Two-sided bounds on the four lowest ³P° levels of Fe²⁴⁺

Two electrons move in continuous space around a fixed nucleus of charge 26. In atomic units,
H = p₁²/2 + p₂²/2 − 26/r₁ − 26/r₂ + 1/r₁₂.
The ³P° sector has L = 1, odd parity and antisymmetry in the positions of 1 and 2. Its continuum starts at E∞ = −338, the 1s energy of Fe²⁵⁺. Enclose its lowest levels E₁ ≤ E₂ ≤ E₃ ≤ E₄, relative to the binding energies Bₖ = E∞ − Eₖ.

Bounds and the final ranges are rounded outwards (lower ends down, upper ends up). Gaps, shortfalls and percentages in the text come from the printed numbers, unless stated otherwise.

Dropping the repulsion. Removing the positive term 1/r₁₂ lowers every level and leaves the hydrogenic energies −338/n₁² − 338/n₂², of which those with both particles above 1s lie in the continuum. So E₁ ≥ −422.50 (1s2p), E₂ ≥ −375.56 (1s3p), E₃ ≥ −359.13 (1s4p), E₄ ≥ −351.52 (1s5p) and E₅ ≥ −347.39 (1s6p). These products are antisymmetrized. The radial functions begin 1s ∝ exp(−26r), 2p ∝ r exp(−13r), 3p ∝ r(1 − (13/3)r) exp(−(26/3)r), 4p ∝ r(1 − 6.5r + 8.45r²) exp(−6.5r) and 5p ∝ r(1 − 7.8r + 16.2r² − 9.37r³) exp(−5.2r).

Bazley's projection. Part of the repulsion can be put back: summed over the lowest j of these states, Cauchy–Schwarz gives 1/r₁₂ ≥ Σ |m⟩(D⁻¹)ₘₙ⟨n| with Dₘₙ = ⟨m|r₁₂|n⟩. For 1s2p, 1s3p, 1s4p and 1s5p,
D ≈ [0.207, −0.0635, −0.0258, −0.0153; −0.0635, 0.486, −0.143, −0.0580; −0.0258, −0.143, 0.887, −0.244; −0.0153, −0.0580, −0.244, 1.41],
D⁻¹ ≈ [5.12, 0.778, 0.313, 0.142; 0.778, 2.31, 0.445, 0.181; 0.313, 0.445, 1.27, 0.242; 0.142, 0.181, 0.242, 0.760],
whose diagonal keeps 87%, 85%, 82% and 76% of their mean repulsions 5.87, 2.71, 1.55 and 1.00. Adding such a matrix, unrounded, to the j energies and diagonalizing gives the bounds below, for some of the j tried. States left out keep their energies, and are named in brackets where they set a bound.
j | up to | E₁ ≥ | E₂ ≥ | E₃ ≥ | E₄ ≥ | E₅ ≥
1 | 1s2p | −417.67 | −375.56 (1s3p) | −359.13 (1s4p) | −351.52 (1s5p) | −347.39 (1s6p)
2 | 1s3p | −417.48 | −373.41 | −359.13 (1s4p) | −351.52 (1s5p) | −347.39 (1s6p)
4 | 1s5p | −417.40 | −373.25 | −357.85 | −350.75 | −347.39 (1s6p)
5 | 1s6p | −417.39 | −373.23 | −357.82 | −350.70 | −346.86
6 | 1s7p | −417.38 | −373.22 | −357.81 | −350.69 | −346.82
17 | 1s18p | −417.36 | −373.20 | −357.78 | −350.66 | −346.79

Temple and Lehmann. Take the bound on E₅ as ρ = −346.79. No level lies between E₄ and ρ, so (H − E₄)(H + 346.79) ≥ 0. Any ψ with ⟨H⟩ < −346.79 and variance σ² then gives E₄ ≥ ⟨H⟩ − σ²/(−346.79 − ⟨H⟩). Temple's bound uses the fourth Rayleigh–Ritz function, and Lehmann's the function that maximizes the right-hand side, among
ψ = [w₂P(Ω) + w₁P(Ω − 2)] exp(−26r₁ − 5r₂) + w₂P(Ω − 2) exp(−30r₁ − 30r₂) − (1 ↔ 2),
where wⱼ = xⱼ + iyⱼ, and each P(n) is any polynomial of degree n in r₁, r₂, r₁₂ (absent for n < 0). For φ = w₂ exp(−26r₁ − 5r₂), with θᵢ the angle at particle i,
Hφ/φ ≈ −350.5 − 16/r₂ + 1/r₁₂,
[H, r₁₂]φ/φ ≈ −3/r₁₂ + 26 cos θ₁ + 5 cos θ₂ + w₁/(w₂r₁₂),
so a factor 1 + 0.5r₁₂ cancels φ's pole at r₁₂ = 0. In ψ the exchange term adds a node there, which changes that factor to 1 + 0.25r₁₂. The table gives the Ritz upper bound, that function's variance, the two lower bounds, and the gap from Lehmann to Ritz.
Ω | terms | Ritz | σ² | Temple | Lehmann | gap/B₄ | seconds
1 | 4 | 68 | 411000 | – | – | – | 0.01
2 | 12 | −200 | 103000 | – | – | – | 0.04
3 | 28 | −350.534 | 0.151 | −350.575 | −350.555 | 0.0017 | 0.08
4 | 55 | −350.5345 | 0.0214 | −350.5403 | −350.5381 | 2.9e-4 | 0.2
5 | 96 | −350.53455 | 0.00236 | −350.53519 | −350.53489 | 2.7e-5 | 0.5
6 | 154 | −350.534552 | 2.08e-4 | −350.534608 | −350.534583 | 2.5e-6 | 1
7 | 232 | −350.5345521 | 2.37e-5 | −350.5345585 | −350.5345557 | 2.9e-7 | 4
Up to Ω = 2 the Ritz value exceeds −346.79, so no lower bound is given. Interval arithmetic certifies −350.5345557 ≤ E₄ ≤ −350.5345521, and the upper bound gives the scale B₄ ≈ 12.53.

A certificate of 11 terms:
ψ = (1 − 7.549r₂ + 15.17r₂² − 8.465r₂³ + 0.0006065r₂r₁₂²) w₂ exp(−26r₁ − 5r₂) + (−0.0008247 + 0.002351r₂ − 0.005906r₁) w₁ exp(−26r₁ − 5r₂) + (0.0144 + 0.1629r₁ + 0.4155r₁₂) w₂ exp(−30r₁ − 30r₂) − (1 ↔ 2)
has ⟨H⟩ ≈ −350.5345 and σ² ≈ 0.0826. Subtracting 0.0826/3.7445 gives E₄ ≥ −350.557, which is 0.0018 B₄ short of the upper bound. Refitting without each term in turn, with unrounded coefficients, multiplies the shortfall by 260, 280, 310, 330, 1.0, 1.0, 1.0, 1.1, 1.2, 1.2, 2.3.

What mattered for E₄. With the space at Ω = 5 restricted in one way at a time, the unrounded bounds lie this far from the unrounded Ritz value at Ω = 7, in units of B₄:
restriction | terms | Ritz above | Lehmann below
full space | 96 | 8.8e-8 | 2.6e-5
without exp(−30r₁ − 30r₂) | 76 | 7.1e-6 | 0.0014
no r₁₂ in P | 41 | 8.4e-6 | 0.0022
even powers of r₁₂ in P | 60 | 1.9e-6 | 0.0012
P linear in r₁₂ | 68 | 2.3e-7 | 1.2e-4
P quadratic in r₁₂ | 84 | 9.9e-8 | 3.5e-5
only the factor w₂ | 76 | 1.1e-7 | 3.2e-5
exact cusps for each factor and exponential | 73 | 5.2e-5 | 0.0086

Level 3. The lower bound on E₄, rounded down, now serves as ρ = −350.54, with
ψ = [w₂P(Ω) + w₁P(Ω − 2)] exp(−26r₁ − 6.2r₂) + w₂P(Ω − 2) exp(−30r₁ − 30r₂) − (1 ↔ 2). Its first term has Hφ/φ ≈ −357.22 − 13.6/r₂ + 1/r₁₂.
Ω | terms | Ritz | σ² | Temple | Lehmann | gap/B₃ | seconds
1 | 4 | −48 | 47000 | – | – | – | 0.02
2 | 12 | −357.593 | 1.06 | −357.75 | −357.669 | 0.0039 | 0.05
3 | 28 | −357.599 | 0.162 | −357.622 | −357.615 | 8.2e-4 | 0.1
4 | 55 | −357.5992 | 0.0242 | −357.6027 | −357.6016 | 1.2e-4 | 0.3
5 | 96 | −357.59922 | 0.00246 | −357.59957 | −357.59943 | 1.1e-5 | 0.8
6 | 154 | −357.599222 | 2.07e-4 | −357.599252 | −357.599241 | 9.7e-7 | 2
7 | 232 | −357.59922225 | 2.94e-5 | −357.5992265 | −357.5992248 | 1.3e-7 | 4
Up to Ω = 1 the Ritz value exceeds −350.54, so no lower bound is given. So −357.5992248 ≤ E₃ ≤ −357.59922225, and the upper bound gives the scale B₃ ≈ 19.60.

A certificate of 10 terms:
ψ = (1 − 6.4r₂ + 0.0197r₁₂ + 8.46r₂² − 0.0435r₁₂² − 0.652r₂³ + 0.0405r₂r₁₂²) w₂ exp(−26r₁ − 6.2r₂) + (0.0109 + 0.183r₁ + 0.351r₁₂) w₂ exp(−30r₁ − 30r₂) − (1 ↔ 2)
has ⟨H⟩ ≈ −357.5989 and σ² ≈ 0.145. Subtracting 0.145/7.0589 gives E₃ ≥ −357.620, which is 0.0011 B₃ short of the upper bound. Refitted without each term in turn, the shortfall grows by factors of 130, 84, 1.2, 33, 1.2, 1.5, 1.2, 1.1, 1.3, 1.9.

Where the slack in E₃ is. By quadrature, each range of the larger distance holds these shares of the Ritz function's probability and variance:
max(r₁, r₂) | probability at Ω = 5 | σ² at Ω = 2 | σ² at Ω = 5
below 0.02 | < 0.1% | 3.6% | 3.6%
0.02 to 0.1 | 1.3% | 60.6% | 44.5%
0.1 to 0.9 | 40.5% | 33.7% | 47.1%
0.9 to 2 | 58.2% | 2.1% | 4.5%
above 2 | < 0.1% | < 0.1% | 0.3%

Level 2. The lower bound on E₃, rounded down, now serves as ρ = −357.6, with
ψ = [w₂P(Ω) + w₁P(Ω − 2)] exp(−26r₁ − 11r₂) + w₂P(Ω − 2) exp(−30r₁ − 30r₂) − (1 ↔ 2). Its first term has Hφ/φ ≈ −398.5 − 4/r₂ + 1/r₁₂.
Ω | terms | Ritz | σ² | Temple | Lehmann | gap/B₂ | seconds
1 | 4 | −366.1 | 624 | −440 | −417 | 1.5 | 0.02
2 | 12 | −372.47 | 99.8 | −379.2 | −373.42 | 0.027 | 0.05
3 | 28 | −372.868 | 7.83 | −373.39 | −372.899 | 8.9e-4 | 0.1
4 | 55 | −372.8854 | 0.324 | −372.907 | −372.8865 | 3.2e-5 | 0.2
5 | 96 | −372.885895 | 0.00977 | −372.88654 | −372.885953 | 1.7e-6 | 0.5
6 | 154 | −372.8859053 | 3.00e-4 | −372.885925 | −372.8859117 | 1.8e-7 | 1
At Ω = 2, by the unrounded values, Lehmann gives up about 0.30 in ⟨H⟩ to cut σ² from 99.8 to 18.1. So −372.8859117 ≤ E₂ ≤ −372.8859053, and the upper bound gives the scale B₂ ≈ 34.89.

A certificate of 9 terms:
ψ = (1 − 2.85r₂ + 0.0674r₁₂ − 0.12r₁₂² − 24.8r₂³) w₂ exp(−26r₁ − 11r₂) + (−0.0927 − 0.744r₂ − 0.542r₁ + 0.253r₁₂) w₂ exp(−30r₁ − 30r₂) − (1 ↔ 2)
has ⟨H⟩ ≈ −372.8027 and σ² ≈ 1.62. Subtracting 1.62/15.2027 gives E₂ ≥ −372.910, which is 6.9e-4 B₂ short of the upper bound. Refitted without each term in turn, the shortfall grows by factors of 180, 50, 1.4, 1.4, 550, 4.4, 1.4, 1.9, 1.4.

Lehmann's bound on E₂ at Ω = 5, with other proved values of ρ, each rounded down, and its shortfall from the upper bound −372.8859053:
level that ρ bounds, and how | ρ | E₂ ≥ | shortfall/B₂
E₃, no repulsion | −359.2 | −372.885985 | 2.3e-6
E₃, Bazley, j = 17 | −357.8 | −372.885961 | 1.6e-6
E₃, as above | −357.6 | −372.885953 | 1.4e-6
Lehmann's method can also skip a level. Bazley gives E₄ ≥ −350.7, and if (H − E)(H + 350.7) is negative on a two-dimensional space, then two levels lie in between, so E₂ > E. At Ω = 5 that gives E₂ ≥ −372.885947, and cuts the shortfall from 1.4e-6 to 1.2e-6 B₂.

Level 1. The lower bound on E₂, rounded down, now serves as ρ = −372.9, with
ψ = [w₂P(Ω) + w₁P(Ω − 2)] exp(−26r₁ − 16r₂) + w₂P(Ω − 2) exp(−30r₁ − 30r₂) − (1 ↔ 2). Its first term has Hφ/φ ≈ −466 + 6/r₂ + 1/r₁₂.
Ω | terms | Ritz | σ² | Temple | Lehmann | gap/B₁ | seconds
0 | 1 | −411 | 901 | −435 | −435 | 0.30 | 0.01
1 | 4 | −416.39 | 80.2 | −418.3 | −417.02 | 0.0080 | 0.01
2 | 12 | −416.6997 | 3.52 | −416.781 | −416.7096 | 1.3e-4 | 0.04
3 | 28 | −416.70466 | 0.0938 | −416.7069 | −416.70526 | 7.6e-6 | 0.09
4 | 55 | −416.704728 | 0.00633 | −416.70488 | −416.70483 | 1.3e-6 | 0.3
5 | 96 | −416.7047298 | 0.00105 | −416.704754 | −416.704748 | 2.3e-7 | 0.6
So −416.704748 ≤ E₁ ≤ −416.7047298, and the upper bound gives the scale B₁ ≈ 78.70.

A certificate of 8 terms:
ψ = (1 + 3.1r₂ + 0.2r₁₂ + 5.7r₂² − 0.86r₁r₂ + 0.87r₁r₁₂ − 0.33r₁₂² + 9.2r₂³) w₂ exp(−26r₁ − 16r₂) − (1 ↔ 2)
has ⟨H⟩ ≈ −416.70100 and σ² ≈ 0.307. Subtracting 0.307/43.801 gives E₁ ≥ −416.7081, which is 4.3e-5 B₁ short of the upper bound. Refitted without each term in turn, the shortfall grows by factors of 2800, 320, 9.5, 11, 2.7, 2.8, 3.2, 3.2.

Uncertified moments of three trial functions for E₁, where a cusp is the mean logarithmic slope of ψ at contact:
function | Ritz, Ω = 2 | Lehmann, Ω = 2 | Ritz, Ω = 5
⟨r₁⟩ = ⟨r₂⟩ | 0.1278 | 0.1262 | 0.1280
⟨r₁₂⟩ | 0.2122 | 0.2091 | 0.2126
⟨1/r₁₂⟩ | 5.725 | 5.790 | 5.721
cusp in r₁ (Kato's value: −26) | −26.01 | −26.00 | −26.00

Larger spaces. Extra terms can go into a higher degree, or into tighter exponentials. With each ρ unchanged:
level | added to ψ | Ω | terms | Ritz | Lehmann | gap/Bₖ | seconds
E₁ | none | 9 | 460 | −416.704730088 | −416.704730164 | 9.7e-10 | 10
E₁ | w₂P(Ω − 3) exp(−90r₁ − 90r₂) | 9 | 544 | −416.7047300885 | −416.7047300934 | 6.2e-11 | 20
E₁ | w₂P(Ω − 3) exp(−90r₁ − 90r₂) + w₂P(Ω − 4) exp(−270r₁ − 270r₂) | 10 | 820 | −416.70473008858 | −416.70473008918 | 7.6e-12 | 50
E₂ | none | 9 | 460 | −372.88590550 | −372.88590565 | 4.3e-9 | 30
E₂ | w₂P(Ω − 3) exp(−90r₁ − 90r₂) | 9 | 544 | −372.8859055085 | −372.8859055177 | 2.6e-10 | 40
E₂ | w₂P(Ω − 3) exp(−90r₁ − 90r₂) + w₂P(Ω − 4) exp(−270r₁ − 270r₂) | 10 | 820 | −372.8859055085 | −372.8859055098 | 3.7e-11 | 100
E₃ | none | 9 | 460 | −357.59922226 | −357.59922252 | 1.3e-8 | 10
E₃ | w₂P(Ω − 3) exp(−90r₁ − 90r₂) | 9 | 544 | −357.599222260 | −357.599222280 | 1.0e-9 | 20
E₃ | w₂P(Ω − 3) exp(−90r₁ − 90r₂) + w₂P(Ω − 4) exp(−270r₁ − 270r₂) | 10 | 820 | −357.5992222609 | −357.5992222635 | 1.3e-10 | 60
E₄ | none | 9 | 460 | −350.53455217 | −350.53455248 | 2.5e-8 | 30
E₄ | w₂P(Ω − 3) exp(−90r₁ − 90r₂) | 9 | 544 | −350.534552174 | −350.534552202 | 2.2e-9 | 40
E₄ | w₂P(Ω − 3) exp(−90r₁ − 90r₂) + w₂P(Ω − 4) exp(−270r₁ − 270r₂) | 10 | 820 | −350.5345521747 | −350.5345521782 | 2.8e-10 | 100
Each level's first gap divided by its second is 16 for E₁, 17 for E₂, 13 for E₃ and 11 for E₄. The best bounds are −416.70473008918 ≤ E₁ ≤ −416.70473008858, −372.8859055098 ≤ E₂ ≤ −372.8859055085, −357.5992222635 ≤ E₃ ≤ −357.5992222609 and −350.5345521782 ≤ E₄ ≤ −350.5345521747.

Bazley's slack. At j = 17, with an eigenvector of about 1.00 1s2p − 0.019 1s3p − 0.0060 1s4p − 0.0030 1s5p + …, the bound E₁ ≥ −417.36 falls short of the best upper bound by 0.0083 B₁. By the unrounded bounds, adding the single state 2s2p recovers 5.4% of the shortfall, 2s3p 0.46%, 2p3s 0.28%, 2p3d 1.1%, 3s3p 0.025% and 3p3d 0.14%. These gains needn't add, and these states together recover 8.2%.

What follows. Far out, the outer electron feels −25/r, so B = 312.5/ν² defines an effective quantum number ν. One unit of energy is about 27.211 eV, and the approximate values come from the lower ends. The last 3 columns show how far each lower bound falls short of the best upper one, divided by that level's scale.
k | Bₖ | ≈ Bₖ in eV | ν | no repulsion | Bazley | Lehmann
1 | 78.70473008858 to 78.70473008918 | 2140 | 1.9926 to 1.9927 | 0.074 | 0.0083 | 7.6e-12
2 | 34.8859055085 to 34.8859055098 | 949 | 2.9929 to 2.9930 | 0.077 | 0.0090 | 3.7e-11
3 | 19.5992222609 to 19.5992222635 | 533 | 3.9930 to 3.9931 | 0.078 | 0.0092 | 1.3e-10
4 | 12.5345521747 to 12.5345521782 | 341 | 4.9931 to 4.9932 | 0.079 | 0.010 | 2.8e-10
A separate calculation by the same method puts the ¹S ground state between −659.90733322635 and −659.90733322632, so in this nonrelativistic model E₁ lies 243.20260313714 to 243.20260313777 above it, or about 6618 eV.